Spin conditions in density-matrix bounds: the phosphaethynolate ion (PCO⁻) with O–C–P at 90°, (8e, 6o)

The model geometry is linear, with these bond lengths in Å: C–O 1.20; C–P 1.62. From there the angle O–C–P is set to 90°. H is the Coulomb Hamiltonian of 8 electrons in the 6 natural orbitals of a CASSCF/def2-SVP solution, averaged equally over ³A′ and ¹A′, with 11 inner orbitals (10 a′, 1 a″) kept full. This finite model is defined by its integrals in double precision, and its lower bounds say nothing about the continuum.

Orbitals (Cs labels; main atomic weights):
1 (a″): π(C–O, C–P); P 3p 53%, C 2p 32%
2 (a′): in-plane π(C–O); O 2p 49%, C 2p 31%
3 (a″): nonbonding π; O 2p 69%, P 3p 28%
4 (a′): in-plane π*(C–O, C–P); P 3p 43%, C 2p 29%
5 (a′): mixed; P 3p 53%, O 2p 31%
6 (a″): π*(C–O, C–P); C 2p 61%, P 3p 17%

The determinant Φ with occupations |222110⟩ and unpaired spins up lies at −453.0918 hartree. E is H's lowest triplet eigenvalue, in millihartree (mEh) from there, and −E will be called the correlation energy. How much does each way of imposing the spin tighten the lower bound, and can the bounds order the triplet and the singlet of this H?

Energy bounds are rounded outwards (lower ones down, upper ones up). The gaps and percentages that follow come from the printed numbers, and are rounded up where marked ≤.

⟨H⟩ is linear in the one- and two-electron density matrices (the moments), so its minimum under conditions that every state obeys is a lower bound, here certified in interval arithmetic. The minimizing moments are called the optimum. With annihilators a, occupations n = a†a and their total N, ⟨B†B⟩ ≥ 0 for any linear combination B of monomials aa (D), a†a† (Q) or a†a (G). For aaa (T1) or a†aa (T2), the three-electron terms cancel in ⟨B†B + BB†⟩ ≥ 0. T2′ is ⟨B†B + CC†⟩ ≥ 0, where C is of type a†aa and B adds single annihilators to it.

Full CI (51 ³A′ functions) gives a state Ψ with the leading weights |222110⟩ 0.951, |211121⟩ 0.015, |220112⟩ 0.012, |112211⟩ 0.0054, |022112⟩ 0.0042, |211211⟩ 0.0035 and occupations 1.983, 1.971, 1.953, 1.012, 1.016, 0.065. Ψ proves E ≤ −41.466 and is numerically exact, so a lower bound's gap to that is its own slack. The lowest singlet (¹A′, led by |222200⟩ 0.873, |222020⟩ 0.061) is at most −79.404 and the lowest quintet (⁵A′, led by |221111⟩ 0.708, |122111⟩ 0.231) is at most 141.9.

With only ⟨X(N − 8)⟩ = 0, for X = 1 or a†a, every spin is admitted, so the singlet caps the bound at −79.404. ⟨X(S_z − 1)⟩ = 0 admits every S ≥ 1. ⟨S²⟩ = 2 on spin-averaged moments admits mixtures, such as 2/3 singlet and 1/3 quintet (2/3×0 + 1/3×6 = 2). Those trial states give 2/3×(−79.404) + 1/3×141.9 ≈ −5.6, which is above E, so this mixture does no harm. One can also fix ⟨S²⟩ together with any S_z of the triplet. In the top component, S_z = 1, which is Ψ's and has 5 ↑ and 3 ↓ electrons, ⟨S₋S₊⟩ = 2 − 1×2 = 0, so ⟨XS₊⟩ = 0 as well.

Lower bounds on E, with gaps over the correlation energy:
imposed | moments | DQG | DQG+T1 | DQG+T1+T2′ | seconds | ⟨S²⟩ at DQG
no spin | 201 | −87.1 (110%) | −85.7 (107%) | −80.1 (93%) | 0.07/0.1/0.6 | 0.04
S², averaged | 201 | −53.36 (29%) | −49.47 (19%) | −43.228 (4.2%) | 0.06/0.1/0.5 | 2.00
S_z = 1 alone | 498 | −44.42 (7.1%) | −41.886 (1.0%) | −41.467 (≤ 0.0025%) | 0.2/0.4/3.0 | 2.00
S², S_z = 0 | 498 | −53.00 (28%) | −49.13 (18%) | −42.596 (2.7%) | 0.2/0.4/2.4 | 2.00
S², S_z = 1, S₊ | 498 | −44.34 (6.9%) | −41.847 (0.92%) | −41.467 (≤ 0.0025%) | 0.2/0.5/3.2 | 2.00

The top component closes 76% of the averaged DQG gap. In a true triplet, the projection theorem gives that component's n↑, n↓ = n/2 ± 1/2 ⟨s·S⟩ for an orbital with occupation n and spin s. At the DQG optima (uncertified):
orbital | n↑, n↓ in Ψ | top component | averaged n | averaged ⟨s·S⟩ | implied n↑, n↓
1 | 0.992, 0.992 | 0.987, 0.982 | 1.922 | 0.049 | 0.986, 0.937
2 | 0.999, 0.972 | 0.999, 0.970 | 1.966 | 0.024 | 0.995, 0.971
3 | 0.975, 0.977 | 0.972, 0.961 | 1.844 | 0.113 | 0.979, 0.866
4 | 0.999, 0.012 | 0.999, 0.032 | 1.183 | 0.849 | 1.016, 0.167
5 | 0.998, 0.018 | 0.998, 0.024 | 0.982 | 0.956 | 0.969, 0.013
6 | 0.036, 0.029 | 0.044, 0.031 | 0.103 | 0.010 | 0.057, 0.047
No triplet has n₄↑ = 1.016.

With S_z = 1 alone, the DQG optimum breaks ⟨XS₊⟩ = 0 for X = a†₃↓a₃↑.
term of XS₊ | Ψ | that optimum
a†₁↑a†₃↓a₃↑a₁↓ | 0.000 | 0.001
a†₂↑a†₃↓a₃↑a₂↓ | −0.002 | −0.001
n₃↓ − n₃↑n₃↓ | 0.012 | 0.015
a†₃↓a†₄↑a₄↓a₃↑ | 0.000 | −0.001
a†₃↓a†₅↑a₅↓a₃↑ | 0.000 | 0.000
a†₃↓a†₆↑a₆↓a₃↑ | −0.010 | −0.009
sum | 0.000 | 0.005

Even in the top component, the DQG optimum violates T1, for example on orbitals 2 [in-plane π(C–O)], 4 [in-plane π*(C–O, C–P)] and 5 [mixed]. For B = a₅↓a₄↓a₂↓ (braces are anticommutators), {B†, B} = n₂↓n₄↓n₅↓ + (1−n₂↓)(1−n₄↓)(1−n₅↓) = 1 − n₂↓ − n₄↓ − n₅↓ + n₂↓n₄↓ + n₂↓n₅↓ + n₄↓n₅↓ has the rounded mean 0.000 in Ψ, but −0.003 in that optimum. Alone, this inequality gives E ≥ −44.25, closing 3.1% of the gap.

There too, the DQG optimum violates T2, for example on orbitals 1 [π(C–O, C–P)], 3 [nonbonding π], 5 [mixed] and 6 [π*(C–O, C–P)]. Take B₁ = a†₅↓a₁↓a₁↑, B₂ = a†₅↓a₃↓a₃↑ and B₃ = a†₅↓a₆↓a₆↑.
rounded mean of | Ψ | DQG
{B₁†, B₁} = n₁↑n₁↓(1−n₅↓) + (1−n₁↑)(1−n₁↓)n₅↓ = n₅↓ + n₁↑n₁↓ − n₁↑n₅↓ − n₁↓n₅↓ | 0.971 | 0.967
{B₂†, B₂} = n₃↑n₃↓(1−n₅↓) + (1−n₃↑)(1−n₃↓)n₅↓ | 0.965 | 0.948
{B₃†, B₃} = (1−n₅↓)n₆↑n₆↓ + n₅↓(1−n₆↑)(1−n₆↓) | 0.018 | 0.014
{B₁†, B₂} = [(1−n₅↓) + n₅↓]a†₁↑a†₁↓a₃↓a₃↑ = a†₁↑a†₁↓a₃↓a₃↑ | 0.007 | 0.008
{B₁†, B₃} = [(1−n₅↓) + n₅↓]a†₁↑a†₁↓a₆↓a₆↑ = a†₁↑a†₁↓a₆↓a₆↑ | −0.064 | −0.079
{B₂†, B₃} = [(1−n₅↓) + n₅↓]a†₃↑a†₃↓a₆↓a₆↑ = a†₃↑a†₃↓a₆↓a₆↑ | −0.108 | −0.109
For B = B₁ + B₂ + 9B₃, the last column gives ⟨B†B + BB†⟩ = 0.967 + 0.948 + 81×0.014 + 2×0.008 − 18×0.079 − 18×0.109 = −0.319, against 0.312 in Ψ. Alone, this 3×3 block gives E ≥ −44.22, closing 4.2% of the gap.

With averaged moments, the DQG optimum violates T1, for example on orbitals 3 [nonbonding π], 4 [in-plane π*(C–O, C–P)] and 6 [π*(C–O, C–P)]. For B = a₆↑a₄↓a₃↑, {B†, B} = n₃↑n₄↓n₆↑ + (1−n₃↑)(1−n₄↓)(1−n₆↑) = 1 − n₃↑ − n₄↓ − n₆↑ + n₃↑n₄↓ + n₃↑n₆↑ + n₄↓n₆↑ has the mean 0.006 in the averaged Ψ, but −0.007 in that optimum.

The singlet is bounded with averaged moments and ⟨S²⟩ = 0. With the top component's bounds and the two trial energies, that encloses its height above the triplet.
conditions | singlet ≥ | at least | at most
DQG | −85.87 | −85.87 − (−41.466) = −44.404 | −79.404 − (−44.34) = −35.064
DQG+T1 | −84.53 | −84.53 − (−41.466) = −43.064 | −79.404 − (−41.847) = −37.557
DQG+T1+T2′ | −80.002 | −80.002 − (−41.466) = −38.536 | −79.404 − (−41.467) = −37.937
DQG proves that the singlet is the lower of the two in these orbitals, and the last rung pins the splitting to a width of 0.599, or 1.6% of the trial energies' difference.